Saturation field of competing exchange on the centred pyrochlore lattice, J = (1, −3)

Spins 1/2 sit on the infinite centred pyrochlore lattice (an extra site inside every tetrahedron). Its 3D cell has six sites (A1 to A4, B1, B2), and A2(0,1,0) is A2 shifted by (0,1,0) cells. Each cell's 20 bonds form two symmetry classes:
class 1, J₁ = 1: A1–A2, A1–A2(0,1,0), A1–A3, A1–A3(1,0,0), A1–A4, A1–A4(0,0,−1), A2–A3, A2–A3(1,−1,0), A2–A4, A2–A4(0,−1,−1), A3–A4, A3–A4(−1,0,−1) (making a connected net)
class 2, J₂ = −3: A1–B1, A1–B2, A2–B1(0,−1,0), A2–B2, A3–B1(−1,0,0), A3–B2, A4–B1(0,0,1), A4–B2 (spokes, making a connected net)
H = Σ J Sᵢ·Sⱼ − h Σ Sᶻᵢ counts each bond once, with ħ = 1. Bound h*, the least h at which the fully polarized state is a ground state.

Bounds are rounded outwards (lower ones down, upper ones up), and a tiny safety margin can shift even round values. Gaps come from the printed bounds.

Let p₁, p₂ average the singlet projector Π = 1/4 − S·S by class, and n average ν = 1/2 − Sᶻ. A cell's energy exceeds the polarized state's by −12p₁ + 24p₂ + 6hn. Since 0 ≤ Πᵢⱼ ≤ νᵢ + νⱼ, and the antiferromagnetic couplings sum to 6 at A1 and 0 at B1, h* ≤ 6.

Give a magnon, or one flipped spin, the amplitudes u = 1, 0, −1, 0, 0, 0 on A1, A2, A3, A4, B1, B2 in every cell. A bond's Π is then (Δu)²/2, and by class Σ(Δu)² is 8 × 1² + 2 × 2² = 16 and 4 × 1² = 4. So h* ≥ (16 − 3 × 4)/(2 × 2) = 1.

A search for compact bound states of two, three or four magnons found none that beats one magnon.

Spread the coefficients of −12p₁ + 24p₂ + 6hn over a cluster to make an operator W, perhaps with added terms whose weights cancel over equivalent places. If W ≥ 0, then summing its symmetry copies shows that no state lies below the polarized one, so h* ≤ h. Here is one of 11 clusters tried with tuned weights, the best trade-off of bound and simplicity in its size range:
I, B1 with its four neighbours: B1, A1, A2(0,1,0), A3(1,0,0), A4(0,0,−1)
The table has the best h at which a search by Newton's method certified each, to 0.001, with the number of free weights in brackets.
cluster | sites | equal weights | tuned weights | added pair terms | added three-site terms | gap relative to 1.000 | seconds
I | 5 | 1.001 | none free | none free | none free | 0.10% | 0.1

At h = 1.01, number the sites of I from 1 to 5 and share out these weights evenly:
Π, class 1, total −12: −12 over 2–3, 2–4, 2–5, 3–4, 3–5, 4–5
Π, class 2, total 24: 24 over 1–2, 1–3, 1–4, 1–5
ν, A sites, total 4.04: 4.04 over 2, 3, 4, 5
ν, B sites, total 2.02: 2.02 over 1
With 1 to 5 flipped spins, W's lowest levels are 0.010, 1.3, 2.7, 4.0, 6.1. Interval Cholesky factorization proves W ≥ 0.0099 outside the polarized state, where it vanishes, so h* ≤ 1.01. The table's 1.001 comes from a separate certificate at that h, with equal weights.

The best upper bound is the table's entry for I with equal weights, whose certificate isn't printed. So 1.000 ≤ h* ≤ 1.001. The two sides are only 0.001 apart.